Power iteration with two-sided bounds for two electrons on a graph of six sites and twelve bonds

The bonds ⟨ij⟩ are 1–2, 1–3, 2–3, 2–4, 2–5, 2–6, 3–4, 3–5, 3–6, 4–5, 4–6, 5–6. An up and a down electron hop with amplitude −t, and have energy U on the same site and V on bonded sites. Enclose the lowest eigenvalue E₀ for
  (a) t = 1 on 1–2, 1–3 and 2 elsewhere; U = 2; V = 0
  (b) t = 2 on 1–2, 1–3, 2–3, 4–5, 4–6, 5–6 and 1 elsewhere; U = 6; V = 0
  (c) t = 2; U = 2; V = 1

Bounds are rounded outwards (lower ones down, upper ones up). Percentages come from the rounded numbers as printed.

(a) Let ψ depend on the particles' sites, in the order named. No off-diagonal element is positive, so by Perron–Frobenius some ground state is nonnegative and has every symmetry. Up to the site permutations (4 5 6), (2 3) and (4 5), and exchanging the electrons, the amplitudes (with their weights) are ψ₁ on [1,1] (1), ψ₂ on [1,2] (4), ψ₃ on [1,4] (6), ψ₄ on [2,2] (2), ψ₅ on [2,3] (2), ψ₆ on [2,4] (12), ψ₇ on [4,4] (3), ψ₈ on [4,5] (6). The weight w counts the configurations that share an amplitude. H is symmetric for the squared norm Σ wψ², and ⟨H⟩ = Σ wψ(Hψ)/Σ wψ². On the amplitudes, H acts as
  (Hψ)₁ = 2ψ₁ − 4ψ₂
  (Hψ)₂ = −ψ₁ − 2ψ₂ − 6ψ₃ − ψ₄ − ψ₅
  (Hψ)₃ = −4ψ₂ − 4ψ₃ − 2ψ₆
  (Hψ)₄ = −2ψ₂ + 2ψ₄ − 4ψ₅ − 12ψ₆
  (Hψ)₅ = −2ψ₂ − 4ψ₄ − 12ψ₆
  (Hψ)₆ = −ψ₃ − 2ψ₄ − 2ψ₅ − 6ψ₆ − 2ψ₇ − 4ψ₈
  (Hψ)₇ = −8ψ₆ + 2ψ₇ − 8ψ₈
  (Hψ)₈ = −8ψ₆ − 4ψ₇ − 4ψ₈

For any positive ψ, E₀ lies between the least and the greatest ratio Hψ/ψ (Collatz–Wielandt), taken entry by entry. A well-chosen constant minus H amplifies the ground state. Apply 13 − H repeatedly, removing common factors. Each row gives valid bounds, rounded outwards, with the first entry that sets each, and the best are kept:
ψ | Hψ | least ratio | greatest ratio
(1, 1, 1, 1, 1, 1, 1, 1) | (−2, −11, −10, −16, −18, −17, −14, −16) | −18.0000 (ψ₅) | −2.0000 (ψ₁)
(15, 24, 23, 29, 31, 30, 27, 29) | (−66, −261, −248, −474, −524, −493, −418, −464) | −16.9033 (ψ₅) | −4.4000 (ψ₁)
(261, 573, 547, 851, 927, 883, 769, 841) | (−1770, −6467, −6246, −13748, −15146, −14303, −12254, −13504) | −16.3388 (ψ₅) | −6.7816 (ψ₁)
The last ψ has ⟨H⟩ = −335229236/21717788 ≤ −15.4356.

Hence −16.3388 ≤ E₀ ≤ −15.4356, a gap of 5.9% of the trial energy's depth below the best unsymmetrized configuration (at 0). Numerically (uncertified) E₀ ≈ −15.8394, so the lower bound has 55% of the slack.

(b) Now
  (Hψ)₁ = 6ψ₁ − 8ψ₂
  (Hψ)₂ = −2ψ₁ − 2ψ₂ − 3ψ₃ − 2ψ₄ − 2ψ₅
  (Hψ)₃ = −2ψ₂ − 4ψ₃ − 4ψ₆
  (Hψ)₄ = −4ψ₂ + 6ψ₄ − 4ψ₅ − 6ψ₆
  (Hψ)₅ = −4ψ₂ − 4ψ₄ − 6ψ₆
  (Hψ)₆ = −2ψ₃ − ψ₄ − ψ₅ − 6ψ₆ − ψ₇ − 2ψ₈
  (Hψ)₇ = −4ψ₆ + 6ψ₇ − 8ψ₈
  (Hψ)₈ = −4ψ₆ − 4ψ₇ − 4ψ₈

Apply 5 − H repeatedly:
ψ | Hψ | least ratio | greatest ratio
(1, 1, 1, 1, 1, 1, 1, 1) | (−2, −11, −10, −8, −14, −13, −6, −12) | −14.0000 (ψ₅) | −2.0000 (ψ₁)
(7, 16, 15, 13, 19, 18, 11, 17) | (−86, −155, −164, −170, −224, −215, −142, −184) | −13.0770 (ψ₄) | −9.6875 (ψ₂)
(121, 235, 239, 235, 319, 305, 197, 269) | (−1154, −2537, −2646, −2636, −3710, −3597, −2190, −3084) | −11.7935 (ψ₆) | −9.5371 (ψ₁)
The last ψ has ⟨H⟩ = −29361564/2559132 ≤ −11.4732.

Hence −11.7935 ≤ E₀ ≤ −11.4732, a gap of 2.8% of the trial energy's depth below the best unsymmetrized configuration (at 0). Numerically E₀ ≈ −11.4921, so the lower bound has 94% of the slack.

(c) Now
  (Hψ)₁ = 2ψ₁ − 8ψ₂
  (Hψ)₂ = −2ψ₁ − ψ₂ − 6ψ₃ − 2ψ₄ − 2ψ₅
  (Hψ)₃ = −4ψ₂ − 4ψ₃ − 4ψ₆
  (Hψ)₄ = −4ψ₂ + 2ψ₄ − 4ψ₅ − 12ψ₆
  (Hψ)₅ = −4ψ₂ − 4ψ₄ + ψ₅ − 12ψ₆
  (Hψ)₆ = −2ψ₃ − 2ψ₄ − 2ψ₅ − 5ψ₆ − 2ψ₇ − 4ψ₈
  (Hψ)₇ = −8ψ₆ + 2ψ₇ − 8ψ₈
  (Hψ)₈ = −8ψ₆ − 4ψ₇ − 3ψ₈

Apply 8 − H repeatedly:
ψ | Hψ | least ratio | greatest ratio
(1, 1, 1, 1, 1, 1, 1, 1) | (−6, −13, −12, −18, −19, −17, −14, −15) | −19.0000 (ψ₅) | −6.0000 (ψ₁)
(14, 21, 20, 26, 27, 25, 22, 23) | (−140, −275, −264, −440, −461, −407, −340, −357) | −17.0741 (ψ₅) | −10.0000 (ψ₁)
(252, 443, 424, 648, 677, 607, 516, 541) | (−3040, −6141, −5896, −10468, −10971, −9729, −8152, −8543) | −16.2054 (ψ₅) | −12.0634 (ψ₁)
The last ψ has ⟨H⟩ = −166284528/10659864 ≤ −15.5991.

Hence −16.2054 ≤ E₀ ≤ −15.5991, a gap of 3.9% of the trial energy's depth below the best unsymmetrized configuration (at 0). Numerically E₀ ≈ −15.6857, so the lower bound has 86% of the slack.